He₂³⁺ along a magnetic field of 2.4e8 T

Nuclei of charges 2 and 2 are fixed on the z axis at −0.2 and 0.2, at distances r₁ and r₂ from the electron. In atomic units the nonrelativistic electron has H = ½(p + A)² − 500 − 2/r₁ − 2/r₂, with A = 500(−y, x, 0), so B = 1000, and the lowest Landau level is at 0. In the 3D continuum, enclose E, the lowest level with L_z = −2.

Bounds, including those on constants and percentages, are rounded outwards (lower ones down, upper ones up), as are the least and greatest depths. Gaps and percentages come from the printed numbers.

A share 0.034 of p²/2 holds the united charge's level n = 3 at −(8/9)/0.034, and lowers the Landau level by 1500(1 − √0.966) ≈ 25.7, so E ≥ −51.9.

The Landau level n costs 1000n. Let Vₙ(z) be the attraction's element between levels 0 and n. A unit charge at the origin has V₀ = √500·[(3 − 4ζ² + 4ζ⁴)g + 6ζ − 4ζ³]/8, with ζ = √500·|z| and g = √π exp(ζ²) erfc ζ. That peaks at (3/8)√(500π) ≤ 14.87, where (Vₙ/V₀)² = 1/12, 3/128 and 5/512 for n = 1, 2, 3, and falls as 1/|z| − 0.003/|z|³. On n ≥ 1, a computed matrix norm gives 1/r ≤ 0.53n√B, so the attraction uses at most 4·0.53/√1000 ≤ 0.068 of those levels' cost. Completing the square on them puts E between the lowest levels of the 1D wells V₀ (of all the nuclei) and
  W = V₀ + Y/0.932,  Y = Σ Vₙχₙ over all n ≥ 1.
Freezing z gives χₙ = Vₙ/(1000n), and Schur's test allows the smoothed χₙ = (1000n + ½p_z²)⁻¹Vₙ. The table's Y is summed from unrounded Vₙ.
z | axial attraction | V₀ | V₁ | V₂ | frozen Y | smoothed Y
0 | 20.0 | 18.7 | 0.667 | 0.054 | 4.5e-4 | 5.1e-4
0.2 | ∞ | 34.6 | 8.63 | 4.6 | 0.090 | 0.073
0.22 | 105 | 32.7 | 7.30 | 3.5 | 0.062 | 0.055
0.24 | 54.5 | 29.2 | 5.15 | 2.0 | 0.029 | 0.029
0.28 | 29.2 | 22.6 | 2.31 | 0.58 | 0.0055 | 0.0065
0.36 | 16.1 | 14.8 | 0.595 | 0.066 | 3.6e-4 | 4.2e-4
0.6 | 7.50 | 7.40 | 0.0570 | 0.0013 | 3.2e-6 | 3.4e-6
1.8 | 2.25 | 2.25 | 0.00127 | 1.8e-6 | 1.6e-9 | 1.6e-9

The nodes of u″ = −q²u, q² = 2(depth + ε), count the levels below ε. Take ε = −22.5 with the frozen W's greatest depth in each step, and ε = −18.4 with V₀'s least. Start from u′(0) = 0, by symmetry, and carry q and u′/u unrounded.
z | greatest | q | final u′/u | least | q | final u′/u
0 to 0.07 | 20.5 | 2.00i | 0.278 | 18.6 | 0.632 | −0.0280
0.07 to 0.11 | 23.5 | 1.41 | 0.196 | 20.4 | 2.00 | −0.189
0.11 to 0.14 | 27.2 | 3.07 | −0.0864 | 23.4 | 3.16 | −0.492
0.14 to 0.16 | 30.2 | 3.92 | −0.396 | 27 | 4.15 | −0.845
0.16 to 0.19 | 34.4 | 4.88 | −1.13 | 30.1 | 4.84 | −1.59
0.19 to 0.23 | 34.8 | 4.96 | −2.23 | 31 | 5.02 | −2.80
0.23 to 0.26 | 31.1 | 4.15 | −2.94 | 25.6 | 3.79 | −3.53
0.26 to 0.29 | 25.7 | 2.53 | −3.44 | 21.1 | 2.32 | −4.13
0.29 to 0.34 | 21.3 | 1.55i | −4.01 | 16.2 | 2.10i | −4.92
0.34 to 0.43 | 16.3 | 3.52i | −4.50 | 11.3 | 3.77i | −6.43
Beyond 0.43 the depths 11.5 and 0 add a node if u′/u < −4.69 and −6.07. With 0 and 1 nodes in z > 0, −22.5 ≤ E ≤ −18.4.

With fine steps, and χ₁ to χ_N smoothed and used in the trial f(z)(|0⟩ + Σχₙ|n⟩):
N | lower | upper | gap/binding | seconds
0 | −20.595 | −20.574 | 0.10% | 0.5
1 | −20.5934 | −20.5886 | 0.023% | 0.5
3 | −20.5932 | −20.5903 | 0.014% | 0.5
10 | −20.5932 | −20.5905 | 0.013% | 0.5
40 | −20.5932 | −20.5905 | 0.013% | 0.5
Relative gaps use the electron's binding energy at the best upper bound, 20.5905, or about 560 eV. The adiabatic approximation, which keeps V₀ alone, has its level between −20.5759 and −20.5749. So the fine steps account for a gap of at most 0.0049%, and that approximation misses between 0.070% and 0.089% of the binding. The binding energy is overstated 2.5 times by the shared kinetic energy.

The adiabatic state has ⟨V₀⟩ ≈ 23.3 and √⟨z²⟩ ≈ 0.227 (uncertified), and rms distance from the axis √(6/1000) ≈ 0.0775.

At spacing R the nuclei repel with 4/R:
R | E from | to | total from | to
0.1 | −28.108 | −28.100 | 11.892 | 11.900
0.2 | −25.409 | −25.404 | −5.409 | −5.404
0.3 | −22.774 | −22.770 | −9.441 | −9.436
0.4 | −20.594 | −20.590 | −10.594 | −10.590
0.6 | −17.546 | −17.542 | −10.880 | −10.875
0.8 | −15.734 | −15.731 | −10.734 | −10.731
1.6 | −13.426 | −13.423 | −10.926 | −10.923
So the total has a local minimum between R = 0.4 and 0.8. A lone He⁺ with L_z = −2 has its lowest level between −12.115 and −12.113, below every total here.